Bazley's projection for a perturbed oscillator in five dimensions

(a) A particle in five dimensions has H = −∇² + V with V = V₀ + P, V₀ = 4r² and P = 12/(r⁴ + r² + 1) (ħ²/2m = 1). E₀ is its lowest energy. Bound E₀ from below using only matrix elements of 1/P.
(b) E₀ is its lowest energy with angular momentum ℓ = 1. The rest is as in (a).

Bounds are rounded outwards (lower ones down, upper ones up). Gaps and percentages come from the rounded numbers as printed.

(a) The ground state has no node, so work among radial states. Here ∇²ψ = ψ″ + 4ψ′/r, with weight r⁴.

With V₀ alone the levels are eₙ = 2(4n + 5), so E₀ ≥ 10. As P > 0, Cauchy–Schwarz gives P ≥ Σ|φᵢ⟩(M⁻¹)ᵢⱼ⟨φⱼ| over the first few eigenfunctions, with Mᵢⱼ = (φᵢ, φⱼ/P). This leaves all other levels unmoved. Here 1/P = r⁴/12 + r²/12 + 1/12. In units of ‖φ₀‖², integrals are averages over e^(−2r²), with ⟨rⁿ⁺²⟩/⟨rⁿ⟩ = (n + 5)/4.

Start with φ₀ = e^(−r²):
  M₀₀ = ⟨1/12 + r²/12 + r⁴/12⟩ = 1/12 + 5/48 + 35/192 = 71/192
The lowest level moves to 10 + 192/71 = 902/71, which is under e₁ = 18 and so bounds E₀.

Add φ₁ = (1 − 4r²/5)e^(−r²), of energy 18 and squared norm 2/5:
  M₀₁ = ⟨1/12 + r²/60 + r⁴/60 − r⁶/15⟩ = 1/12 + 1/48 + 7/192 − 21/64 = −3/16
  M₁₁ = ⟨1/12 − r²/20 + r⁴/300 − 2r⁶/25 + 4r⁸/75⟩ = 1/12 − 1/16 + 7/960 − 63/160 + 231/320 = 57/160
On this span the operator is diag(e) + M⁻¹diag(‖φ‖²) = [[13538/989, 768/989], [1920/989, 57950/2967]]. Its characteristic equation 2967E² − 98564E + 788780 = 0 has no root below 13.44, which is under e₂ = 26 and so bounds E₀.

Upper bound. Take ψ = (1 + r² + r⁴)φ with φ = e^(−3r²/2), where the prefactor cancels the denominator of P. Averaging over the normalized φ², ⟨rⁿ⁺²⟩/⟨rⁿ⟩ = (n + 5)/6, so ⟨r²⟩ = 5/6, ⟨r⁴⟩ = 35/36, ⟨r⁶⟩ = 35/24, ⟨r⁸⟩ = 385/144 and ⟨r¹⁰⟩ = 5005/864. Then
  norm = ⟨r⁸ + 2r⁶ + 3r⁴ + 2r² + 1⟩ = 385/144 + 35/12 + 35/12 + 5/3 + 1 = 1609/144
  kinetic = ⟨9r¹⁰ − 6r⁸ + 7r⁶ − 2r⁴ + r²⟩ = 5005/96 − 385/24 + 245/24 − 35/18 + 5/6 = 13015/288
  potential = ⟨4r¹⁰ + 8r⁸ + 12r⁶ + 20r⁴ + 16r² + 12⟩ = 5005/216 + 385/18 + 35/2 + 175/9 + 40/3 + 12 = 23077/216
and E₀ ≤ (13015/288 + 23077/216)/(1609/144) = 131353/9654 < 13.607.

So 13.440 ≤ E₀ ≤ 13.607, a gap of 4.7% of the shift that P causes (3.55). Numerically (uncertified) E₀ ≈ 13.5519. On the same scale the lower bounds 10.000, 12.704 and 13.440 miss it by 100%, 24% and 3.2%, and the upper by 1.6%.

(b) Writing ψ = rYf(r), with Y a spherical harmonic, makes f a radial function in 7 dimensions, with ∇²f = f″ + 6f′/r and weight r⁶.

With V₀ alone the levels are eₙ = 2(4n + 7), so E₀ ≥ 14. Here 1/P = r⁴/12 + r²/12 + 1/12. In units of ‖φ₀‖², integrals are averages over e^(−2r²), with ⟨rⁿ⁺²⟩/⟨rⁿ⟩ = (n + 7)/4.

Start with φ₀ = e^(−r²):
  M₀₀ = ⟨1/12 + r²/12 + r⁴/12⟩ = 1/12 + 7/48 + 21/64 = 107/192
The lowest level moves to 14 + 192/107 = 1690/107, which is under e₁ = 22 and so bounds E₀.

Add φ₁ = (1 − 4r²/7)e^(−r²), of energy 22 and squared norm 2/7:
  M₀₁ = ⟨1/12 + r²/28 + r⁴/28 − r⁶/21⟩ = 1/12 + 1/16 + 9/64 − 33/64 = −11/48
  M₁₁ = ⟨1/12 − r²/84 + 3r⁴/196 − 10r⁶/147 + 4r⁸/147⟩ = 1/12 − 1/48 + 27/448 − 165/224 + 429/448 = 11/32
On this span the operator is diag(e) + M⁻¹diag(‖φ‖²) = [[3838/233, 768/1631], [384/233, 415246/17941]]. Its characteristic equation 17941E² − 710772E + 6826052 = 0 has no root below 16.35, which is under e₂ = 30 and so bounds E₀.

Upper bound. Take f = (1 + r² + r⁴)φ with φ = e^(−3r²/2), where the prefactor cancels the denominator of P. Averaging over the normalized φ², ⟨rⁿ⁺²⟩/⟨rⁿ⟩ = (n + 7)/6, so ⟨r²⟩ = 7/6, ⟨r⁴⟩ = 7/4, ⟨r⁶⟩ = 77/24, ⟨r⁸⟩ = 1001/144 and ⟨r¹⁰⟩ = 5005/288. Then
  norm = ⟨r⁸ + 2r⁶ + 3r⁴ + 2r² + 1⟩ = 1001/144 + 77/12 + 21/4 + 7/3 + 1 = 3161/144
  kinetic = ⟨9r¹⁰ − 6r⁸ + 7r⁶ − 2r⁴ + r²⟩ = 5005/32 − 1001/24 + 539/24 − 7/2 + 7/6 = 12943/96
  potential = ⟨4r¹⁰ + 8r⁸ + 12r⁶ + 20r⁴ + 16r² + 12⟩ = 5005/72 + 1001/18 + 77/2 + 35 + 56/3 + 12 = 5503/24
and E₀ ≤ (12943/96 + 5503/24)/(3161/144) = 104865/6322 < 16.588.

So 16.350 ≤ E₀ ≤ 16.588, a gap of 9.5% of the shift that P causes (2.50). Numerically (uncertified) E₀ ≈ 16.4965. On the same scale the lower bounds 14.000, 15.794 and 16.350 miss it by 100%, 28% and 5.9%, and the upper by 3.7%.